Is there a complete gap above band 3 of a square lattice with plane group p4mm?

An atom in the infinite continuum has H = −∇² + V with

V = 0.8 (cos x + cos y) − 0.8 cos x cos y + 0.3 (cos 3x + cos 3y).

Lengths are in units of a/2π and energies of (2πħ/a)²/2m, for a square of side a. Reciprocal vectors G = (h, j) have integer entries, and |G|² = h² + j². Bound Δ = min E₄(k) − max E₃(k), over the whole Brillouin zone of the primitive cell.

Bounds are rounded outwards (lower ones down, upper ones up), and squared distances are rounded up. Percentages and bounds on Δ come from the printed numbers, unless marked “before rounding” or “by slope”.

Term by term, V ≥ v = −(0.8×2 + 0.8×1 + 0.3×2) = −3. Treated as separate oscillators (uncertified), the wells give no gap above band 3, to the digits shown.

well at (in units of π) | per primitive cell | V | curvatures κ | quanta √(2κ) | lowest level
(1, 1) | 1 | −3.00 | 4.30, 4.30 | 2.93, 2.93 | −0.07
(0.40, 0.40) | 4 | −0.07 | 1.30, 2.75 | 1.61, 2.35 | 1.91

Symmetry and time reversal leave 1/8 of the zone, a triangle with corners Γ = (0, 0), X = (1/2, 0) and M = (1/2, 1/2), where |k|² ≤ 1/2. Plane waves up to a cutoff give upper bounds. On the rest H(k) ≥ d(G) = (|G| − |k|max)² − 3. If every d exceeds 1.3, subtracting Σ V|G⟩⟨G|V/(d − 1.3) over them (Schur) gives a lower matrix, whose levels below 1.3 are lower bounds at every k. Where a coarse search puts the edges, the two matrices give:

G² up to | waves | least d | E₃ at X | E₄ at Γ
2 | 9 | (√4 − 0.707)² − 3 ≈ −1.3 | ≤ 0.816, no lower bound | ≤ 1.020, no lower bound
5 | 21 | (√8 − 0.707)² − 3 ≈ 1.5 | [0.172, 0.697] | [0.314, 0.874]
13 | 45 | (√16 − 0.707)² − 3 ≈ 7.8 | [0.6742, 0.6799] | [0.8591, 0.8615]
29 | 97 | (√32 − 0.707)² − 3 ≈ 21.5 | [0.676975, 0.676978] | [0.860378, 0.860381]

With 97 waves, the symmetry points and corners show that Δ ≤ 0.861 − 0.676 = 0.185:

k | levels for V = 0 | lower bands, roughly | E₃ | E₄
Γ | 0, 1 (×4) | −0.88, 0.64 | [0.639, 0.640] | [0.860, 0.861]
X | 1/4 (×2), 5/4 (×4) | −0.86, 0.35 | [0.676, 0.677] | [1.117, 1.118]
M | 1/2 (×4) | −0.85, 0.42 | [0.419, 0.420] | [1.025, 1.026]

In between, use that H(k) − |k|² is affine in k. Cut the domain into six cells and freeze the three lowest states of each centre. Their top Ritz value is at least E₃ and convex in k, so the corners prove E₃ ≤ 0.746:

corners | top Ritz value there
Γ, (1/4, 0), (1/4, 1/4) | 0.728, 0.705, 0.568
(1/4, 0), (3/8, 1/8), (1/4, 1/4) | 0.724, 0.618, 0.538
(1/4, 0), X, (3/8, 1/8) | 0.687, 0.710, 0.643
(1/4, 1/4), (3/8, 1/8), (1/2, 1/4) | 0.529, 0.621, 0.542
(1/4, 1/4), (1/2, 1/4), M | 0.530, 0.535, 0.474
(3/8, 1/8), X, (1/2, 1/4) | 0.620, 0.746, 0.551

For E₄, cut the domain afresh, and in each cell add to the lower matrix a large multiple of the projector on the centre's three lowest states. That has rank three, so the least eigenvalue μ is still at most E₄. For any point c, μ − |k − c|² is concave in k, so its least value at the corners bounds the whole cell. With rounded entries this gives E₄ ≥ 0.841:

corners | μ there | c | squared distance to c | least difference
Γ, (1/8, 0), (1/16, 1/16) | 0.841, 0.922, 0.899 | Γ | 0, 0.016, 0.008 | 0.841
(1/16, 1/16), (1/8, 0), (1/8, 1/8) | 0.903, 0.912, 0.999 | (1/16, 1/16) | 0, 0.008, 0.008 | 0.903
(1/8, 0), (1/4, 0), (1/8, 1/8) | 0.923, 1.012, 0.984 | (1/8, 0) | 0, 0.016, 0.016 | 0.923
(1/8, 1/8), (1/4, 0), (1/4, 1/4) | 1.003, 0.963, 1.227 | (1/4, 0) | 0.032, 0, 0.063 | 0.963
(1/4, 0), X, (1/4, 1/4) | 0.994, 1.077, 1.180 | (1/4, 0) | 0, 0.063, 0.063 | 0.994
(1/4, 1/4), X, M | 1.215, 0.980, 0.944 | (0.5, 0.29) | 0.065, 0.085, 0.045 | 0.895

Conversely, E₃ ≥ 0.6769751 at X and E₄ ≤ 0.8603801 at Γ, so Δ ≤ 0.1834050. The slack is the distance to that, as a share of its size. Now bisect the worst cell repeatedly, each half keeping its parent's bound if that is better. Here the corner values and distances aren't rounded. For comparison, the last column uses only that √(E + 3) has slope at most 1 in k, with at least as many cells.

cells | max E₃ ≤ | min E₄ ≥ | Δ ≥ | slack | time | Δ ≥, by slope
1 + 1 | 0.821 | 0.690 | −0.131 | 171% | 7 ms | −2.294
6 + 6 | 0.746 | 0.841 | 0.095 | 48% | 50 ms | −0.924
24 + 24 | 0.6826 | 0.8603 | 0.1777 | 3.1% | 0.2 s | −0.215
100 + 24 | 0.6769782 | 0.8603785 | 0.1834003 | 0.0026% | 0.4 s | 0.059

So 0.1834003 ≤ Δ ≤ 0.1834050, and the gap is complete. Before rounding, the cutoff's uncertainty in the two levels behind the upper bound makes up 81% of this interval. Discarding the cells whose bounds rule them out puts the maximum within 0.0062 of X and the minimum within 0.00098 of Γ, up to symmetry, so the gap is indirect.

The same proof at other depths gives:

V scaled by | max E₃ | min E₄ | Δ
0.25 | [1.139, 1.140] | [0.645, 0.646] | [−0.495, −0.493]
0.5 | [1.007, 1.008] | [0.783, 0.784] | [−0.225, −0.223]
0.75 | [0.853, 0.854] | [0.846, 0.847] | [−0.008, −0.006]
1 | [0.6769751, 0.6769782] | [0.8603785, 0.8603801] | [0.1834003, 0.1834050]

The gap opens between 0.75 and 1 times this depth.